Boundary terms in a cluster bound for the extended Hubbard model on a chain with triangles, four-rings, hexagons and five sites per cell at n = 1

Spin-½ electrons move on an infinite one-dimensional lattice with sites A, B, C, D and E in each cell. Each cell's bonds, with the far end's cell offset in brackets, are of four types:
  α: A–B
  β: A–C, A–E, B–C, B–E
  γ: C–D, D–E
  δ: A–D(1), D–B(1)
Coordination numbers are 4 for A, B and D, and 3 for C and E.

  H = Σ_bonds [−t T_ij + V q_i q_j] + Σ_sites (U/2) q_i²,

with T_ij = Σ_σ (c†_iσ c_jσ + h.c.) and q_i = n_i − 1. Here t = 1, V = 2 and U = 2. There is n = 1 electron per site, and e is the ground-state energy per site.

Take the cluster A0 B0 C0 D0 E0 B1, with sites numbered 1 to 6 in that order. Sites are named by position, so B1 is site B of cell 1. Which equalities between the means of equivalent operators raise its lower bound on e most, starting from equal weights?

Bounds are rounded outwards (lower ones down, upper ones up). Gaps and percentages come from the printed numbers.

Averaging a ground state over the lattice's symmetries keeps its energy and gives equivalent terms equal means. The equivalent sites are A ~ B and C ~ E. So if a cluster operator h has the same total coefficient, for each type of term, as one cell of H − μ Σ q_i, then 5e = ⟨h⟩, which is at least the lowest level λ of h over all sectors of particle number and Sᶻ. Each bound has its own best μ, and a cluster's means refer to a mixture of the lowest states of h with the right density. The cluster has the bonds α 12, β 13 15 23 25, γ 34 45, δ 46. Equal weights give
  h = −(T_12 + T_13 + T_15 + T_23 + T_25 + T_34 + T_45) − 2 T_46 + (2/3)(q_1² + q_2² + q_6²) + (q_3² + q_4² + q_5²) + 2(q_1 q_2 + q_1 q_3 + q_1 q_5 + q_2 q_3 + q_2 q_5 + q_3 q_4 + q_4 q_5) + 4 q_4 q_6 − μ[(2/3)(q_1 + q_2 + q_6) + (q_3 + q_4 + q_5)],
and e ≥ −2.4923 at μ ≈ −0.73. The largest sector has 400 states. Some of the means that should agree are (uncertified)
  q_1² 0.718, q_2² 0.718, q_6² 0.807;
  q_1 −0.513, q_2 −0.513, q_6 0.435.

Upper bounds come from trial states. Uncorrelated sites, filled at random so as to minimize just the on-site terms, have energy 0. A Hartree–Fock state in a doubled cell (densities that differ by up to 1.81 on equivalent sites) gives e ≤ −2.2160. Matrix-product states of bond dimension 16, 40 and 100 give e ≤ −2.2103, −2.2180 and −2.2183. A gap is the distance from a lower bound to −2.2183, relative to the energy 2.2183 gained over the uncorrelated sites.

If operators F and G are equivalent in the lattice, a multiple of F − G may be added to h, and the best one forces ⟨F⟩ = ⟨G⟩. Below, operators are averaged over the permutations generated by (3 5). We write X_ij = Σ_σ (c†_iσ c_jσ + h.c.)(n_i,−σ − ½), Y_ij = Σ_σ (c†_iσ c_jσ + h.c.)(n_i,−σ − n_j,−σ)² and R_kij = c†_k↑ c†_k↓ (c_i↓ c_j↑ + c_j↓ c_i↑) + h.c. For the four types of operator whose means disagree most, among simple ones on up to three orbitals, imposing just the most violated relation gives
  q_6 − q_1, with mean 0.948: e ≥ −2.4669;
  q_6 q_1² − q_1 q_6², with mean 0.829: e ≥ −2.4693;
  X_16 − X_61, with mean 0.093: e ≥ −2.4898;
  q_6² − q_1², with mean 0.089: e ≥ −2.4844.
Each step below makes such trials and keeps the best, reoptimizing all coefficients. An arrow is a translation, and ~ another symmetry.
step | F | G | their sites | ⟨F⟩, ⟨G⟩ before | both after | lower bound | its rise as a share of the starting gap
1 | q_6 | q_1 | B1 ~ A0 | 0.435, −0.513 | 0.008 | −2.4669 | 9.3%
2 | q_1 q_6² | q_6 q_1² | A0 B1 ~ B1 A0 | 0.024, −0.030 | −0.004 | −2.4620 | 1.8%
3 | q_2² | q_6² | B0 → B1 | 0.844, 0.805 | 0.820 | −2.4600 | 0.7%
4 | X_16 | X_61 | A0 B1 ~ B1 A0 | 0.028, −0.020 | 0.003 | −2.4595 | 0.2%
5 | q_4 T_13 | q_4 T_23 | D0 A0 C0 ~ D0 B0 C0 | −0.027, −0.066 | −0.048 | −2.4591 | 0.1%
6 | Y_23 | Y_13 | B0 C0 ~ A0 C0 | 0.674, 0.621 | 0.728 | −2.4586 | 0.2%
7 | q_1 T_23 | q_2 T_13 | A0 B0 C0 ~ B0 A0 C0 | −0.090, −0.114 | −0.098 | −2.4583 | 0.1%
8 | R_123 | R_213 | A0 B0 C0 ~ B0 A0 C0 | 0.053, 0.040 | 0.047 | −2.4580 | 0.1%
9 | T_14 | T_24 | A0 D0 ~ B0 D0 | 0.005, −0.007 | 0.001 | −2.4579 | 0.04%
10 | Y_24 | Y_14 | B0 D0 ~ A0 D0 | −0.0002, −0.004 | −0.002 | −2.4578 | 0.04%

At step 3 the largest mismatch, 0.051 between X_16 and X_61, would have gained 0.0006, against 0.0020 for the one kept. Steps 2, 4, 5, 6, 7, 8, 9 and 10 bring in operators that h did not contain. Rounded to three decimals, the final certificate, at μ = 0.477, adds to h
  1.306(q_6 − q_1) + 1.175(q_1 q_6² − q_6 q_1²) + 0.497(q_2² − q_6²) + 0.152(X_16 − X_61) + 0.388(q_4 T_13 − q_4 T_23) + 0.099(Y_23 − Y_13) + 0.155(q_1 T_23 − q_2 T_13) + 0.227(R_123 − R_213) + 0.178(T_14 − T_24) + 0.197(Y_24 − Y_14).
With 0, 1, 2, … electrons the lowest levels are about 25.38, 14.29, 4.41, −3.20, −9.87, −12.289, −12.289, −11.62, −9.07, −4.05, 2.31, 10.55, 20.61. The proved minimum gives e ≥ −12.2890/5 = −2.4578.

Optimizing the weights of H's terms imposes 6 relations and gives −2.4647. Whole families, with S_i the spin at i, P_ij = c†_i↑ c†_i↓ c_j↓ c_j↑ + h.c. and S_ij = ½ c†_i σ c_j + h.c. (σ being the Pauli matrices), add to that:
family | more relations | lower bound | share of that gap closed
+ q_i q_j² | 6 | −2.4580 | 2.7%
+ X_ij | 6 | −2.4643 | 0.2%
+ the families on up to two orbitals together | 22 | −2.4574 | 3.0%
+ the families on up to three orbitals together | 66 | −2.4574 | 3.0%
The single families' largest mismatches at the optimized weights are q_1 q_6² 0.020 against q_6 q_1² −0.034; X_16 0.024 against X_61 −0.017.
The families T_ij, q_i q_j, S_i·S_j, P_ij, Y_ij, q_i² q_j², q_k T_ij, S_k·S_ij, R_kij, q_k² T_ij, q_k q_i q_j, q_k S_i·S_j and q_k² S_i·S_j, with 54 relations in all, gain next to nothing alone and have no row. The last row took 1 s from a warm start, and the ten chosen relations reach 99% of its gain over their starting point.

The gap 0.2391 of the best bound splits among the terms of H by the difference of their uncertified means:
term | coefficient per site | mean in the bound | in the best trial state | part of the gap
q_i² on A and B | 0.4 | 0.824 | 0.887 | 0.025
q_i² on C and E | 0.4 | 0.811 | 0.898 | 0.035
q_i² on D | 0.2 | 0.807 | 0.908 | 0.020
T_ij on α bonds | −0.2 | 0.137 | 0.059 | 0.016
q_i q_j on α bonds | 0.4 | 0.634 | 0.767 | 0.053
T_ij on β bonds | −0.8 | 0.757 | 0.556 | 0.161
q_i q_j on β bonds | 1.6 | −0.719 | −0.824 | −0.168
T_ij on γ bonds | −0.4 | 0.292 | 0.349 | −0.023
q_i q_j on γ bonds | 0.8 | −0.612 | −0.823 | −0.169
T_ij on δ bonds | −0.4 | 1.240 | 0.472 | 0.307
q_i q_j on δ bonds | 0.8 | −0.800 | −0.823 | −0.018

Result: −2.4574 ≤ e ≤ −2.2183, a gap of 11%. The lower bound comes from adding the families on up to two orbitals together, by a separate certificate that is not shown.